# Decoupling the two spins with squares of Cholesky vectors: 4 electrons in 4 orbitals of dinitrogen trioxide with the three bonds at N3 in one plane

Dinitrogen trioxide (N₂O₃, SMILES O=N[N+](=O)[O-], with its heavy atoms numbered from the left), with the three bonds at N3 in one plane. Bond lengths in Å: N2–N3 1.65; N3–O4, N3–O5 1.18. We keep 4 electrons in 4 localized RHF/6-31G orbitals, and freeze the other 34. Filled in the mean field: 1 = σ(N2–N3), 2 = π(N3–O4). Empty: 3 = σ*(N2–N3), 4 = π*(O4–N3–O5). The exchange integrals (pq|pq) listed below are rounded up, to keep the repulsion positive.

H = Σ h_pq E_pq + ½ Σ (pq|rs) (E_pq E_rs − δ_qr E_ps), where E_pq = a†_p↑ a_q↑ + a†_p↓ a_q↓. It is defined by these rounded integrals, in millihartree, with h_pq = h_qp and (pq|rs) = (qp|rs) = (rs|pq). Any others are zero.
h11 = −2376, h22 = −1990, h33 = −1516, h44 = −1626, h13 = 236, h24 = 77
(11|11) = 699, (11|22) = 376, (11|33) = 593, (11|44) = 452, (22|22) = 607, (22|33) = 340, (22|44) = 496, (33|33) = 577, (33|44) = 398, (44|44) = 552
(12|12) = 15, (13|13) = 173, (14|14) = 30, (23|23) = 7, (24|24) = 148, (34|34) = 16
(11|13) = −72, (11|24) = −97, (22|13) = −86, (22|24) = 97, (33|13) = 9, (33|24) = −68, (44|13) = −122, (44|24) = −40
(12|14) = −20, (12|23) = −8, (12|34) = 13, (13|24) = 43, (14|23) = 12, (14|34) = −19, (23|34) = −8

Proved bounds are rounded outwards, and the gaps between them come from the printed numbers. Means, estimates and other approximate numbers below are rounded one at a time, so a list of them can miss its exact total in the last digit, and one that shows as zero may just be small. The bounds and gains that are used to compare choices come from unrounded coefficients, so a proof with rounded ones can differ from them. Choices that are combined are tuned again together, so their gains do not simply add.

The aim is to bound the lowest energy E of 4 electrons from below. Every level has a state with two electrons of each spin. One spin then has 6 states, against 36 for both together. So the plan is to pay for the repulsion between opposite spins with squares, and to solve what is left for each spin exactly.

## A trial state

H is small enough to diagonalize numerically, so we use the ground state and its energy to choose a short trial state, allowing up to seven configurations and 26 determinants in all. For an upper bound, mix these configurations, where |2↑0↓⟩ means a†_1↑ a†_1↓ a†_2↑ a†_4↓ acting on the vacuum, and so on:
φ1 = |2200⟩
φ2 = |2002⟩
φ3 = |0220⟩
φ4 = |↑↑↓↓⟩ + |↑↓↑↓⟩ − 2|↑↓↓↑⟩ − 2|↓↑↑↓⟩ + |↓↑↓↑⟩ + |↓↓↑↑⟩
φ5 = |2↑0↓⟩ − |2↓0↑⟩
φ6 = |0022⟩
φ7 = |↑2↓0⟩ − |↓2↑0⟩
The determinant |2200⟩ has the energy −2·2376 − 2·1990 + 699 + 607 + 4·376 − 2·15 = −5952. By the Slater–Condon rules, the lower triangle of ⟨φi|H + 5952|φj⟩ is
φ1: 0
φ2: 148, 947
φ3: 173, 0, 1470
φ4: −258, −180, −180, 14856
φ5: 0, −274, 0, 216, 1076
φ6: 0, 173, 148, −258, 0, 2357
φ7: 0, 0, 162, −174, 146, 0, 1726
Take ψ = 200 φ1 − 32 φ2 − 23 φ3 + 3 φ4 − 8 φ5 + 4 φ6 + 3 φ7. Then ⟨ψ|H + 5952|ψ⟩ = −1993892 and ⟨ψ|ψ⟩ = 41823, so E ≤ −5952 − 1993892/41823 ≤ −5999.6.

## The repulsion between the spins

For one spin, let δn1 be the occupation of orbital 1 less its value in φ1, let T12 = a†_1 a_2 + a†_2 a_1, and so on, and let X_pq be δn_p for p = q and T_pq for p < q. Then
H = −2058 + H↑ + H↓ + C, with C = Σ (pq|rs) X_pq↑ X_rs↓.
Here H↑ has all the terms that act only on up electrons, along with the mean field of the down electrons in φ1, and likewise H↓. Eliminate δn4, since the δn add up to zero, and factorize C by Cholesky's method, each time taking the largest remaining diagonal element among the T that excite φ1. With the vectors rounded, and their weights lowered to keep the rest positive,
C = 172 L1↑ L1↓ + 136 L2↑ L2↓ + 29 L3↑ L3↓ + 2 L4↑ L4↓ + C′
L1 = T13 + 0.29 δn1 + 0.21 δn2 + 0.76 δn3 + 0.25 T24
L2 = T24 − 0.51 δn1 + 0.93 δn2 − 0.44 δn3
L3 = T14 − 0.67 T12 + 0.4 T23 − 0.63 T34
L4 = T23 − 0.1 T12 + 0.17 T14 − 0.29 T34
Exact elimination shows that the matrix of C′ is positive too, so C′ is a sum of more such terms.

## The plain squares

The square (L↑ + L↓)² shows that L↑ L↓ ≥ −½ L↑² − ½ L↓². Using this for every term cancels the repulsion within each spin too, and leaves each spin the one-electron operator
F = −2126 − 684.5 δn1 − 412.5 δn2 − 36.5 δn3 − 103 δn4 − 35 T13 + 62.5 T24
Its lowest eigenvalue, rounded down and checked in exact arithmetic, gives Onsager's bound, E ≥ −2058 − 2·2140.1 = −6338.2, which is about 338.6 below the upper bound. In φ1, each T_ia from a filled to an empty orbital has ⟨T_ia²⟩ = 1, so these squares have the mean Σ (ia|ia) = 173 + 30 + 7 + 148 = 358.

## Squares that nearly vanish

Let A be the anti-Hermitian partner of L, with a†_i a_a − a†_a a_i in place of each such T_ia, and no other terms. Then L + A annihilates φ1. For any w > 0 and any y,
w |L↑ + y A↑ + L↓/4w|² = ½ L↑ L↓ + w |L↑ + y A↑|² + L↓²/16w,
where |B|² = B†B, and the same square with the spins exchanged pays for the other half. The plain square has w = ¼ and y = 0. With y near 1, a larger w lowers φ1 less, but lowers the state that L excites more. Suppose that L has the weight K, and that the state excited by its first T lies Δ above φ1 in F. If nothing else mattered, the best values would be w = √(Δ² + K²)/4K and y = Δ/√(Δ² + K²), and would raise the bound by K + Δ − √(Δ² + K²).

That estimate takes each vector alone, and ignores all other states and terms. The last column is what each really adds to those above it, with every w and y tuned (computed, not proved).

| vector | K | Δ | estimated w | estimated gain | computed gain |
| --- | --- | --- | --- | --- | --- |
| L1 | 172 | 648 | 1.0 | 149.6 | 152.3 |
| L2 | 136 | 309.5 | 0.6 | 107.4 | 104.5 |
| L3 | 29 | 581.5 | 5.0 | 28.3 | 17.1 |
| L4 | 2 | 376 | 47.0 | 2.0 | 2.0 |

Treat L1, L2, L3 and L4, and keep the plain squares for the rest. Each spin is then left with the matrix F − Σ K (w |L + y A|² + L²/16w − ½ L²). Rounding can spoil the best w and y, so for a proof we tune them three times, with different safety margins, and keep the best rounded set.
Tuning gives (w, y) = (0.71, 0.89) for L1, (w, y) = (0.37, 1) for L2, (w, y) = (0.67, 0.93) for L3 and (w, y) = (3.4, 1.15) for L4. With one spin's occupations written in a row, the diagonal elements of its matrix are then about
1100: −1993, 1010: −1811, 0110: −1812, 1001: −1940, 0101: −1616, 0011: −1822
Its lowest eigenvector has a weight of about 0.83 on the mean field, and its lowest eigenvalue is at least −2002.1. So E ≥ −2058 − 2·2002.1 = −6062.2.

The lower bound is at most 62.6 below the upper bound. Evaluating each nonnegative part in ψ shows where that slack lies.

| part | slack |
| --- | --- |
| the squares for L1 | 6.9 |
| the squares for L2 | 21.5 |
| the squares for L3 | 6.5 |
| the squares for L4 | 0.4 |
| the plain squares for the rest of C | 6.8 |
| each spin's matrix, above its lowest eigenvalue | 20.5 |

## Recentring

Each spin can now move away from the mean field without paying for the repulsion between the two spins' displacements. To make it pay, measure each X from a new centre x. Then
C = Σ (pq|rs) [(X↑ − x)_pq (X↓ − x)_rs + x_pq (X↑ + X↓ − x)_rs].
Treat the first term as before, with the same A, and give each spin its own linear term and half of the constant. The best centres are the means of the X in the lowest state, or mixture of states, that results.

In the present eigenvector, the largest means are about −0.16 for δn2, 0.16 for δn4 and −0.72 for T24. A numerical search leads to the centres −0.02 for δn1, −0.06 for δn2, 0.02 for δn3, 0.06 for δn4, 0.04 for T13 and −0.03 for T24.
Tuning gives (w, y) = (0.73, 0.88) for L1, (w, y) = (0.47, 0.93) for L2, (w, y) = (1.19, 1.07) for L3 and (w, y) = (1.67, 1.07) for L4. With one spin's occupations written in a row, the diagonal elements of its matrix are then about
1100: −1988, 1010: −1791, 0110: −1821, 1001: −1967, 0101: −1715, 0011: −1905
Its lowest eigenvector has a weight of about 0.97 on the mean field, and its lowest eigenvalue is at least −1988.9. So E ≥ −2058 − 2·1988.9 = −6035.8.

The lower bound is at most 36.2 below the upper bound. Evaluating each nonnegative part in ψ shows where that slack lies.

| part | slack |
| --- | --- |
| the squares for L1 | 7.0 |
| the squares for L2 | 12.3 |
| the squares for L3 | 4.8 |
| the squares for L4 | 0.2 |
| the plain squares for the rest of C | 6.8 |
| each spin's matrix, above its lowest eigenvalue | 5.1 |

## Result

So −6035.8 ≤ E ≤ −5999.6 is proved for this Hamiltonian. The window is 36.2 millihartree wide, against the 47.6 by which the upper bound lies below the mean-field determinant. Diagonalizing in floating point gives E ≈ −6000.6, which isn't part of the proof.

# The same method for 4 electrons in 4 orbitals of dinitrogen trioxide with the three bonds at N3 each 24° out of plane

Dinitrogen trioxide (N₂O₃, SMILES O=N[N+](=O)[O-], with its heavy atoms numbered from the left), with the three bonds at N3 each 24° out of plane. Bond lengths in Å: N2–N3 1.66; N3–O4, N3–O5 1.18. We keep 4 electrons in 4 localized RHF/6-31G orbitals, and freeze the other 34. Filled in the mean field: 1 = σ(N2–N3), 2 = π(N3–O4). Empty: 3 = σ*(N2–N3), 4 = π*(O4–N3–O5). The exchange integrals (pq|pq) listed below are rounded up, to keep the repulsion positive.

H = Σ h_pq E_pq + ½ Σ (pq|rs) (E_pq E_rs − δ_qr E_ps), where E_pq = a†_p↑ a_q↑ + a†_p↓ a_q↓. It is defined by these rounded integrals, in millihartree, with h_pq = h_qp and (pq|rs) = (qp|rs) = (rs|pq). Any others are zero.
h11 = −2401, h22 = −2016, h33 = −1471, h44 = −1642, h12 = −36, h13 = 253, h14 = 14, h23 = 61, h24 = 104, h34 = 13
(11|11) = 697, (11|22) = 408, (11|33) = 523, (11|44) = 489, (22|22) = 581, (22|33) = 339, (22|44) = 498, (33|33) = 556, (33|44) = 380, (44|44) = 561
(12|12) = 32, (13|13) = 139, (14|14) = 44, (23|23) = 20, (24|24) = 136, (34|34) = 19
(11|12) = 14, (11|13) = −130, (11|14) = 3, (11|23) = 3, (11|24) = −105, (11|34) = 35, (22|12) = −21, (22|13) = −59, (22|14) = −12, (22|23) = −44, (22|24) = 77, (22|34) = 5, (33|12) = 40, (33|13) = 23, (33|14) = −12, (33|23) = 29, (33|24) = −52, (33|34) = 35, (44|12) = −9, (44|13) = −101, (44|14) = −11, (44|23) = −33, (44|24) = −43, (44|34) = 17
(12|13) = 22, (12|14) = −29, (12|23) = 5, (12|24) = −6, (12|34) = 15, (13|14) = −6, (13|23) = 28, (13|24) = 44, (13|34) = −3, (14|23) = 9, (14|24) = −13, (14|34) = −17, (23|24) = −11, (23|34) = −3, (24|34) = −17

The aim is to bound the lowest energy E of 4 electrons from below. Every level has a state with two electrons of each spin. One spin then has 6 states, against 36 for both together.

## A trial state

H is small enough to diagonalize numerically, so we use the ground state and its energy to choose a short trial state, allowing up to seven configurations and 26 determinants in all. For an upper bound, mix these configurations, where |20↑↓⟩ means a†_1↑ a†_1↓ a†_3↑ a†_4↓ acting on the vacuum, and so on:
φ1 = |2200⟩
φ2 = |2002⟩
φ3 = |0220⟩
φ4 = |↑↑↓↓⟩ + |↑↓↑↓⟩ − 2|↑↓↓↑⟩ − 2|↓↑↑↓⟩ + |↓↑↓↑⟩ + |↓↓↑↑⟩
φ5 = |20↑↓⟩ − |20↓↑⟩
φ6 = |2↑0↓⟩ − |2↓0↑⟩
φ7 = |↑↓20⟩ − |↓↑20⟩
The determinant |2200⟩ has the energy −2·2401 − 2·2016 + 697 + 581 + 4·408 − 2·32 = −5988. By the Slater–Condon rules, the lower triangle of ⟨φi|H + 5988|φj⟩ is
φ1: 0
φ2: 136, 1028
φ3: 139, 0, 1467
φ4: −264, −174, −174, 14328
φ5: −22, 212, 0, −114, 2020
φ6: 0, −240, 0, 252, −10, 1154
φ7: −56, 0, −10, 564, −28, 6, 2380
Take ψ = 200 φ1 − 27 φ2 − 18 φ3 + 3 φ4 + 5 φ5 − 6 φ6 + 4 φ7. Then ⟨ψ|H + 5988|ψ⟩ = −1522548 and ⟨ψ|ψ⟩ = 41315, so E ≤ −5988 − 1522548/41315 ≤ −6024.8.

## The repulsion between the spins

For one spin, let δn1 be the occupation of orbital 1 less its value in φ1, let T12 = a†_1 a_2 + a†_2 a_1, and so on, and let X_pq be δn_p for p = q and T_pq for p < q. Then
H = −2094 + H↑ + H↓ + C, with C = Σ (pq|rs) X_pq↑ X_rs↓.
Eliminate δn4, since the δn add up to zero, and factorize C by Cholesky's method, each time taking the largest remaining diagonal element among the T that excite φ1. With the vectors rounded, and their weights lowered to keep the rest positive,
C = 138 L1↑ L1↓ + 121 L2↑ L2↓ + 42 L3↑ L3↓ + 9 L4↑ L4↓ + C′
L1 = T13 − 0.21 δn1 + 0.3 δn2 + 0.89 δn3 + 0.16 T12 − 0.04 T14 + 0.2 T23 + 0.32 T24 − 0.02 T34
L2 = T24 − 0.43 δn1 + 0.88 δn2 − 0.4 δn3 − 0.11 T12 − 0.09 T14 − 0.16 T23 − 0.13 T34
L3 = T14 + 0.19 δn1 + 0.24 δn2 − 0.01 δn3 − 0.68 T12 − 0.01 T13 + 0.2 T23 − 0.01 T24 − 0.43 T34
L4 = T23 + 3.29 δn1 − 0.44 δn2 + 3.07 δn3 + 0.43 T12 + 0.05 T13 − 0.04 T24 − 0.14 T34
Exact elimination shows that the matrix of C′ is positive too, so C′ is a sum of more such terms.

## The plain squares

The square (L↑ + L↓)² shows that L↑ L↓ ≥ −½ L↑² − ½ L↓². Using this for every term cancels the repulsion within each spin too, and leaves each spin the one-electron operator
F = −2116.5 − 647 δn1 − 422.5 δn2 − 114 δn3 − 48 δn4 − 54 T12 − 65.5 T13 + 4.5 T14 − 16 T23 + 47 T24 + 75.5 T34
Its lowest eigenvalue, rounded down and checked in exact arithmetic, gives Onsager's bound, E ≥ −2094 − 2·2131.5 = −6357, which is about 332.2 below the upper bound. In φ1, each T_ia from a filled to an empty orbital has ⟨T_ia²⟩ = 1, so these squares have the mean Σ (ia|ia) = 139 + 44 + 20 + 136 = 339.

## Squares that nearly vanish

The last column is what each really adds to those above it, with every w and y tuned (computed, not proved).

| vector | K | Δ | estimated w | estimated gain | computed gain |
| --- | --- | --- | --- | --- | --- |
| L1 | 138 | 533 | 1.0 | 120.4 | 141.8 |
| L2 | 121 | 374.5 | 0.8 | 101.9 | 92.2 |
| L3 | 42 | 599 | 3.6 | 40.5 | 18.7 |
| L4 | 9 | 308.5 | 8.6 | 8.9 | 15.1 |

Treat L1, L2, L3 and L4, and keep the plain squares for the rest.
Tuning gives (w, y) = (0.64, 0.89) for L1, (w, y) = (0.4, 0.96) for L2, (w, y) = (0.6, 0.86) for L3 and (w, y) = (0.46, 1.38) for L4. With one spin's occupations written in a row, the diagonal elements of its matrix are then about
1100: −1992, 1010: −1869, 0110: −1843, 1001: −1874, 0101: −1602, 0011: −1777
Its lowest eigenvector has a weight of about 0.67 on the mean field, and its lowest eigenvalue is at least −1997.8. So E ≥ −2094 − 2·1997.8 = −6089.6.

The lower bound is at most 64.8 below the upper bound.

| part | slack |
| --- | --- |
| the squares for L1 | 12.6 |
| the squares for L2 | 17.9 |
| the squares for L3 | 9.9 |
| the squares for L4 | 3.9 |
| the plain squares for the rest of C | 5.5 |
| each spin's matrix, above its lowest eigenvalue | 14.9 |
| rounding of the total and of the rows above | 0.1 |

## Recentring

Each spin can now move away from the mean field without paying for the repulsion between the two spins' displacements. To make it pay, measure each X from a new centre x.

In the present eigenvector, the largest means are about 0.55 for T13, −0.46 for T23 and 0.49 for T24. A numerical search leads to the centres −0.03 for δn1, −0.07 for δn2, 0.04 for δn3, 0.06 for δn4, 0.07 for T12, 0.04 for T13, 0.01 for T14, −0.02 for T23, −0.03 for T24 and −0.07 for T34.
Tuning gives (w, y) = (0.65, 0.88) for L1, (w, y) = (0.48, 0.88) for L2, (w, y) = (0.83, 1.02) for L3 and (w, y) = (0.43, 0.89) for L4. With one spin's occupations written in a row, the diagonal elements of its matrix are then about
1100: −1989, 1010: −1825, 0110: −1826, 1001: −1882, 0101: −1667, 0011: −1803
Its lowest eigenvector has a weight of about 0.99 on the mean field, and its lowest eigenvalue is at least −1990.6. So E ≥ −2094 − 2·1990.6 = −6075.2.

The lower bound is at most 50.4 below the upper bound.

| part | slack |
| --- | --- |
| the squares for L1 | 14.3 |
| the squares for L2 | 13.0 |
| the squares for L3 | 7.0 |
| the squares for L4 | 3.0 |
| the plain squares for the rest of C | 5.8 |
| each spin's matrix, above its lowest eigenvalue | 7.2 |
| rounding of the total and of the rows above | 0.1 |

## Result

So −6075.2 ≤ E ≤ −6024.8 is proved for this Hamiltonian. The window is 50.4 millihartree wide, against the 36.8 by which the upper bound lies below the mean-field determinant. Diagonalizing in floating point gives E ≈ −6029.5, which isn't part of the proof.

# The same method for 4 electrons in 4 orbitals of dinitrogen trioxide with the three bonds at N3 each 32° out of plane

Dinitrogen trioxide (N₂O₃, SMILES O=N[N+](=O)[O-], with its heavy atoms numbered from the left), with the three bonds at N3 each 32° out of plane. Bond lengths in Å: O1–N2 1.16; N2–N3 1.65; N3–O4, N3–O5 1.18. We keep 4 electrons in 4 localized RHF/6-31G orbitals, and freeze the other 34. Filled in the mean field: 1 = p(N2) − sp(N3), 2 = π(N3–O4). Empty: 3 = σ*(O1–N2–N3), 4 = π*(O4–N3–O5). The exchange integrals (pq|pq) listed below are rounded up, to keep the repulsion positive.

H = Σ h_pq E_pq + ½ Σ (pq|rs) (E_pq E_rs − δ_qr E_ps), where E_pq = a†_p↑ a_q↑ + a†_p↓ a_q↓. It is defined by these rounded integrals, in millihartree, with h_pq = h_qp and (pq|rs) = (qp|rs) = (rs|pq). Any others are zero.
h11 = −2350, h22 = −2003, h33 = −1388, h44 = −1669, h12 = 30, h13 = −224, h14 = −2, h23 = 104, h24 = 121, h34 = 5
(11|11) = 720, (11|22) = 413, (11|33) = 439, (11|44) = 513, (22|22) = 566, (22|33) = 340, (22|44) = 490, (33|33) = 556, (33|44) = 361, (44|44) = 561
(12|12) = 33, (13|13) = 93, (14|14) = 54, (23|23) = 36, (24|24) = 129, (34|34) = 23
(11|12) = −9, (11|13) = 142, (11|14) = −15, (11|23) = −18, (11|24) = −113, (11|34) = 45, (22|12) = 19, (22|13) = 34, (22|14) = 13, (22|23) = −58, (22|24) = 72, (22|34) = 1, (33|12) = −47, (33|13) = −38, (33|14) = 19, (33|23) = 52, (33|24) = −34, (33|34) = 43, (44|12) = 9, (44|13) = 77, (44|14) = 4, (44|23) = −46, (44|24) = −48, (44|34) = 17
(12|13) = 10, (12|14) = −33, (12|23) = −13, (12|24) = 9, (12|34) = −14, (13|14) = −5, (13|23) = −34, (13|24) = −38, (13|34) = 7, (14|23) = −4, (14|24) = 16, (14|34) = 11, (23|24) = −15, (23|34) = 3, (24|34) = −26

The aim is to bound the lowest energy E of 4 electrons from below. Every level has a state with two electrons of each spin. One spin then has 6 states, against 36 for both together.

## A trial state

H is small enough to diagonalize numerically, so we use the ground state and its energy to choose a short trial state, allowing up to seven configurations and 26 determinants in all. For an upper bound, mix these configurations, where |20↑↓⟩ means a†_1↑ a†_1↓ a†_3↑ a†_4↓ acting on the vacuum, and so on:
φ1 = |2200⟩
φ2 = |2002⟩
φ3 = |0220⟩
φ4 = |↑↑↓↓⟩ + |↑↓↑↓⟩ − 2|↑↓↓↑⟩ − 2|↓↑↑↓⟩ + |↓↑↓↑⟩ + |↓↓↑↑⟩
φ5 = |20↑↓⟩ − |20↓↑⟩
φ6 = |0202⟩
φ7 = |↑↓20⟩ − |↓↑20⟩
The determinant |2200⟩ has the energy −2·2350 − 2·2003 + 720 + 566 + 4·413 − 2·33 = −5834. By the Slater–Condon rules, the lower triangle of ⟨φi|H + 5834|φj⟩ is
φ1: 0
φ2: 129, 1021
φ3: 93, 0, 1462
φ4: 228, 144, 144, 12348
φ5: −30, 234, 0, 102, 1876
φ6: 54, 33, 23, −84, 0, 1319
φ7: 68, 0, −22, 594, 20, 0, 2272
Take ψ = 200 φ1 − 25 φ2 − 12 φ3 − 3 φ4 + 6 φ5 − 7 φ6 − 5 φ7. Then ⟨ψ|H + 5834|ψ⟩ = −1236486 and ⟨ψ|ψ⟩ = 41048, so E ≤ −5834 − 1236486/41048 ≤ −5864.1.

## The repulsion between the spins

For one spin, let δn1 be the occupation of orbital 1 less its value in φ1, let T12 = a†_1 a_2 + a†_2 a_1, and so on, and let X_pq be δn_p for p = q and T_pq for p < q. Then
H = −2112 + H↑ + H↓ + C, with C = Σ (pq|rs) X_pq↑ X_rs↓.
Eliminate δn4, since the δn add up to zero, and factorize C by Cholesky's method, each time taking the largest remaining diagonal element among the T that excite φ1. With the vectors rounded, and their weights lowered to keep the rest positive,
C = 128 L1↑ L1↓ + 81 L2↑ L2↓ + 51 L3↑ L3↓ + 16 L4↑ L4↓ + C′
L1 = T24 − 0.5 δn1 + 0.93 δn2 + 0.11 δn3 + 0.07 T12 − 0.29 T13 + 0.12 T14 − 0.12 T23 − 0.2 T34
L2 = T13 + 0.56 δn1 − 0.1 δn2 − 1.35 δn3 + 0.15 T12 − 0.01 T14 − 0.47 T23 − 0.01 T24 − 0.01 T34
L3 = T14 − 0.21 δn1 − 0.1 δn2 + 0.23 δn3 − 0.65 T12 + 0.01 T13 − 0.05 T23 + 0.01 T24 + 0.27 T34
L4 = T23 + 2.55 δn1 − 0.11 δn2 + 3.03 δn3 − 0.49 T12 − 0.02 T13 + 0.01 T34
Exact elimination shows that the matrix of C′ is positive too, so C′ is a sum of more such terms.

## The plain squares

The square (L↑ + L↓)² shows that L↑ L↓ ≥ −½ L↑² − ½ L↓². Using this for every term cancels the repulsion within each spin too, and leaves each spin the one-electron operator
F = −2017 − 534 δn1 − 427 δn2 − 184 δn3 − 46.5 δn4 + 54 T12 + 77 T13 − 8.5 T14 − 37 T23 + 42 T24 + 77 T34
Its lowest eigenvalue, rounded down and checked in exact arithmetic, gives Onsager's bound, E ≥ −2112 − 2·2042.7 = −6197.4, which is about 333.3 below the upper bound. In φ1, each T_ia from a filled to an empty orbital has ⟨T_ia²⟩ = 1, so these squares have the mean Σ (ia|ia) = 93 + 54 + 36 + 129 = 312.

## Squares that nearly vanish

The last column is what each really adds to those above it, with every w and y tuned (computed, not proved).

| vector | K | Δ | estimated w | estimated gain | computed gain |
| --- | --- | --- | --- | --- | --- |
| L1 | 128 | 380.5 | 0.8 | 107.0 | 118.7 |
| L2 | 81 | 350 | 1.1 | 71.7 | 77.4 |
| L3 | 51 | 487.5 | 2.4 | 48.3 | 23.0 |
| L4 | 16 | 243 | 3.8 | 15.5 | 29.2 |

Treat L1, L2, L3 and L4, and keep the plain squares for the rest.
Tuning gives (w, y) = (0.39, 0.86) for L1, (w, y) = (0.49, 1.13) for L2, (w, y) = (0.57, 0.79) for L3 and (w, y) = (0.38, 1.6) for L4. With one spin's occupations written in a row, the diagonal elements of its matrix are then about
1100: −1912, 1010: −1858, 0110: −1830, 1001: −1744, 0101: −1609, 0011: −1757
Its lowest eigenvector has a weight of about 0.01 on the mean field, and its lowest eigenvalue is at least −1919.1. So E ≥ −2112 − 2·1919.1 = −5950.2.

The lower bound is at most 86.1 below the upper bound.

| part | slack |
| --- | --- |
| the squares for L1 | 20.3 |
| the squares for L2 | 19.2 |
| the squares for L3 | 11.0 |
| the squares for L4 | 10.3 |
| the plain squares for the rest of C | 5.5 |
| each spin's matrix, above its lowest eigenvalue | 19.8 |

## Recentring

Each spin can now move away from the mean field without paying for the repulsion between the two spins' displacements. To make it pay, measure each X from a new centre x.

In the present eigenvector, the largest means are about −0.84 for δn2, −0.70 for T12 and −0.90 for T34. A numerical search leads to the centres −0.04 for δn1, −0.06 for δn2, 0.06 for δn3, 0.04 for δn4, −0.08 for T12, −0.02 for T13, −0.02 for T14, −0.03 for T23, −0.05 for T24 and −0.08 for T34.
Tuning gives (w, y) = (0.49, 0.81) for L1, (w, y) = (0.58, 0.99) for L2, (w, y) = (0.68, 0.97) for L3 and (w, y) = (0.39, 0.83) for L4. With one spin's occupations written in a row, the diagonal elements of its matrix are then about
1100: −1904, 1010: −1801, 0110: −1824, 1001: −1763, 0101: −1656, 0011: −1779
Its lowest eigenvector has a weight of about 0.90 on the mean field, and its lowest eigenvalue is at least −1905.6. So E ≥ −2112 − 2·1905.6 = −5923.2.

The lower bound is at most 59.1 below the upper bound.

| part | slack |
| --- | --- |
| the squares for L1 | 15.9 |
| the squares for L2 | 16.1 |
| the squares for L3 | 7.1 |
| the squares for L4 | 6.4 |
| the plain squares for the rest of C | 5.9 |
| each spin's matrix, above its lowest eigenvalue | 7.6 |
| rounding of the total and of the rows above | 0.1 |

## Result

So −5923.2 ≤ E ≤ −5864.1 is proved for this Hamiltonian. The window is 59.1 millihartree wide, against the 30.1 by which the upper bound lies below the mean-field determinant. Diagonalizing in floating point gives E ≈ −5870.6, which isn't part of the proof.